Certified correlations of the spin-(½, 2) Heisenberg bond-alternating chain

Each cell n ∈ ℤ has spins aₙ and bₙ of lengths ½ and 2 (ħ = 1), and

H = Σₙ [aₙ·bₙ + 0.5 bₙ·aₙ₊₁].

Bound the mean of O = bₙ·aₙ₊₁, averaged over n, in every ground state, and then other correlations.

Bounds are rounded outwards (lower ones down, upper ones up). Widths come from the printed bounds.

The spectrum of O runs from −1.5 to 1. A matrix-product state of bond dimension χ = 16 has energy at most U = −1.90341 per cell. A ground state of H is a trial state for H + tΣₙO, so if that operator's energy is at least L(t), then t⟨O⟩ ≥ L(t) − U.

For t = 0.25, that operator is the sum of the translates of

K = a₂·b₂ + 0.75 b₁·a₂.

For total spin 7/2, with b₁ + a₂ of length 3/2 or 5/2, the matrix is [[−69/40, 6/5], [6/5, 17/20]]. The lowest sectors of K begin at −(7 + √217)/16 ≈ −1.358 for total spin 3/2, −(7 + √457)/16 ≈ −1.774 for 5/2 and −(7 + √793)/16 ≈ −2.198 for 7/2. So ⟨O⟩ ≥ (−2.198 + 1.90341)/0.25 ≥ −1.179.

For t = −0.25, take

K = a₂·b₂ + 0.25 b₁·a₂.

For total spin 7/2, with b₁ + a₂ of length 3/2 or 5/2, the matrix is [[−39/40, 6/5], [6/5, 7/20]]. The lowest sectors of K begin at −1.375 for total spin 3/2, −(5 + 3√41)/16 ≈ −1.513 for 5/2 and −(5 + √481)/16 ≈ −1.6832 for 7/2. So ⟨O⟩ ≤ (−1.684 + 1.90341)/(−0.25) ≤ −0.877.

Averaged over translations, any state's density matrix on the consecutive sites b₁, a₂, b₂, a₃, b₃, a₄, b₄ (written b₁…b₄) has equal marginals on its first and last five spins. Minimizing the energy over all such matrices, at round values of t picked with hindsight from the optimization below, gives:

t | L(t) | ⟨O⟩
−0.05 | −1.8535 | ≤ −0.998
−0.02 | −1.88333 | ≤ −1.004
−0.01 | −1.89342 | ≤ −0.999
0.01 | −1.91378 | ≥ −1.037
0.02 | −1.92405 | ≥ −1.032
0.05 | −1.9553 | ≥ −1.038

With t optimized for each side (in places only coarsely), and shown rounded, the interval closes as follows. Each row rests on separate certificates, which are not printed. Widths are fractions of the operator's spectral range.

best cluster tried of each length, by L(0) | L(0) | best t found (lower, upper) | ⟨O⟩ | width | time
b₁a₂b₂ | −1.922 | 0.2285, −0.228 | −1.178 to −0.882 | 12% | 0.4 s
a₁…b₂ | −1.918 | 0.255, −0.19 | −1.174 to −0.909 | 11% | 0.1 s
b₁…b₃ | −1.9070 | 0.109, −0.097 | −1.100 to −0.962 | 5.5% | 0.2 s
a₁…b₃ | −1.9047 | 0.065, −0.061 | −1.062 to −0.980 | 3.3% | 0.5 s
b₁…b₄ | −1.90356 | 0.020, −0.020 | −1.032 to −1.004 (valid, but perhaps not optimal) | 1.1% | 20 s

Without any U, b₁…b₄ allows −1.5 to 1; with U = −1.49999 (χ = 1), −1.481 to 0.001; with U = −1.9023 (χ = 2), −1.058 to −0.977.

The same method bounds other means. The last two columns, from the density matrix that gives L(0) and from the trial state, are uncertified.

operator | spectral range | proved on b₁…b₄ | width | at L(0) | trial state
aₙ·bₙ | 2.5 | −1.402 to −1.387 | 0.60% | −1.395 | −1.395
bₙ·aₙ₊₁ | 2.5 | −1.032 to −1.004 (valid, but perhaps not optimal) | 1.1% | −1.018 | −1.017
aₙ·aₙ₊₁ | 1 | 0.1856 to 0.1923 | 0.67% | 0.1890 | 0.1884
bₙ·bₙ₊₁ | 10 | 3.725 to 3.755 | 0.30% | 3.741 | 3.737
aₙ·bₙ₊₁ | 2.5 | −0.782 to −0.750 | 1.3% | −0.766 | −0.763
bₙ·aₙ₊₂ | 2.5 | −0.760 to −0.722 | 1.5% | −0.743 | −0.736
aₙ·aₙ₊₂ | 1 | 0.140 to 0.159 | 1.9% | 0.153 | 0.148
bₙ·bₙ₊₂ | 10 | 3.533 to 3.603 | 0.70% | 3.579 | 3.553
aₙ·bₙ₊₂ | 2.5 | −0.760 to −0.682 | 3.1% | −0.741 | −0.716

These averages over n have consequences. The spins aₙ and bₙ are entangled for at least some n, as −1.387 < −1, the limit for separable states. The spins bₙ and aₙ₊₁ are entangled for at least some n, as −1.004 < −1.